The second electron miniband of a CdZnSe/ZnSe superlattice with seven layers in 15.5 nm

At zero in-plane momentum, an electron's envelope u(z) has H = −(d/dz) p (d/dz) + V, with p = (38.1/m) meV nm² for a relative mass m. These model layers repeat without end:

layer | material | d (nm) | V (meV) | m
1 | ZnSe | 1.5 | 250 | 0.16
2 | Cd0.3Zn0.7Se | 3.5 | 0 | 0.14
3 | Cd0.15Zn0.85Se | 2 | 120 | 0.15
4 | ZnSe | 0.8 | 250 | 0.16
5 | Cd0.3Zn0.7Se | 3.5 | 0 | 0.14
6 | ZnSe | 1.2 | 250 | 0.16
7 | Cd0.3Zn0.7Se | 3 | 0 | 0.14

Enclose miniband 2 for all Bloch vectors, in meV.

All bounds are rounded outwards (lower ones down, upper ones up). Widths, gaps and percentages come from the printed bounds.

A free (Neumann) cut lets u jump, so it can only lower the levels. A hard (Dirichlet) one forces u = 0, and can only raise them. Neither leaves any dependence on the Bloch vector. Cutting all seven interfaces leaves boxes with levels V + p(jπ/d)², from j = 0 if free and j = 1 if hard. Here p ≈ 238.13, 272.14, 254.0, 238.13, 272.14, 238.13, 272.14 and pπ²/d² ≈ 1045, 219.3, 626.7, 3672, 219.3, 1632, 298.4. Rounded outwards, the free levels start 0, 0, 0 and the hard ones 220, 220, 299.

Cutting through the middles of layers 1, 4 and 6 leaves three wells.

between layers | lowest free levels ≥ | lowest hard levels ≤
1 and 4 | 55.2, 181.4 | 81.4, 294.3
4 and 6 | 44.4, 230.2 | 130.3, 523.2
6 and 1 | 61.9 | 143.5

Sorted, these put miniband 2 in [55.2, 130.3] and miniband 3 above 61.9, which doesn't separate them.

Each level is certified by a count. A layer's solution with end values u and w gives ⟨H − E⟩ = a(u² + w²) − 2buw, where q = √(|E − V|/p), a = pq cot qd and b = pq/sin qd (hyperbolic if E < V). Adding these forms gives an exact Schur complement, a cyclic matrix in which neighbouring interfaces couple by −b (the last by +b if u is antiperiodic). So the levels below E number Σ ⌊qd/π⌋, over layers with E > V, plus that matrix's negative pivots (Wittrick–Williams).

By Floquet theory the bottom of miniband 2 is the second antiperiodic level. At E = 65.1, with p and q unrounded in the later columns:

layer | E − V | q | qd | a | b
1 | −184.9 | 0.8812 | 1.322 | 241.96 | 120.47
2 | 65.1 | 0.4891 | 1.712 | −18.90 | 134.44
3 | −54.9 | 0.4649 | 0.930 | 161.65 | 110.39
4 | −184.9 | 0.8812 | 0.705 | 345.40 | 274.36
5 | 65.1 | 0.4891 | 1.712 | −18.90 | 134.44
6 | −184.9 | 0.8812 | 1.057 | 267.41 | 165.77
7 | 65.1 | 0.4891 | 1.467 | 13.83 | 133.82

From the interface before layer 1, the diagonal is 255.79, 223.06, 142.75, 507.05, 326.50, 248.51, 281.24 and the corner entry 133.82. These rounded entries have pivots 256, 166, 34.1, 149, −177, 351, 0.41, of the same signs as the exact ones, so the count is 0 + 1 = 1 and the bottom is above 65.1.

The top of miniband 2 is the second periodic level. At E = 79:

layer | E − V | q | qd | a | b
1 | −171 | 0.8474 | 1.271 | 236.26 | 122.88
2 | 79 | 0.5388 | 1.886 | −47.77 | 154.21
3 | −41 | 0.4018 | 0.804 | 153.22 | 114.30
4 | −171 | 0.8474 | 0.678 | 341.92 | 276.02
5 | 79 | 0.5388 | 1.886 | −47.77 | 154.21
6 | −171 | 0.8474 | 1.017 | 262.54 | 167.96
7 | 79 | 0.5388 | 1.616 | −6.68 | 146.78

From the interface before layer 1, the diagonal is 229.58, 188.49, 105.45, 495.14, 294.15, 214.77, 255.86 and the corner entry −146.78. These rounded entries have pivots 230, 123, −88.3, 643, 176, 79.4, −1.3, of the same signs as the exact ones, so the count is 0 + 2 = 2 and the top is below 79.

Bisecting on the same count gives the levels for each choice of cut:

cut at | bottom ≥ | top ≤ | excess over the last row's width | time
every interface | 0 | 220 | 1491% | –
every barrier | 55.2 | 130.3 | 443% | 0.3 s
middle of layer 1 only | 64.3 | 81.9 | 27% | 0.1 s on average
middle of layer 2 only | 63.2 | 103.1 | 189% | –
middle of layer 3 only | 64.3 | 82.9 | 34% | –
middle of layer 4 only | 62.0 | 82.8 | 50% | –
middle of layer 5 only | 64.0 | 96.1 | 132% | –
middle of layer 6 only | 64.7 | 94.3 | 114% | –
middle of layer 7 only | 64.2 | 80.8 | 20% | –
no cut | 65.13 | 78.96 | – | 89 ms

The free cut in layer 4 loses about 3.1 at the bottom. Adding γu² just after it and subtracting γu² just before it changes nothing in the uncut crystal, but makes the bound 63.74 at γ = 92, 65.13 at γ = 180 and 64.25 at γ = 370 meV nm. These γ are chosen from the uncut crystal's edge state, as about half, once and twice its p(du/dz)/u ≈ 184 there.

With no cut, the bottom is also at most 65.14 and the top at least 78.95, so the width lies in [13.81, 13.83]. Miniband 1 ends in [62.03, 62.04], so the gap below lies in [3.09, 3.11]. Miniband 3 starts in [103.69, 103.70], so the gap above lies in [24.73, 24.75].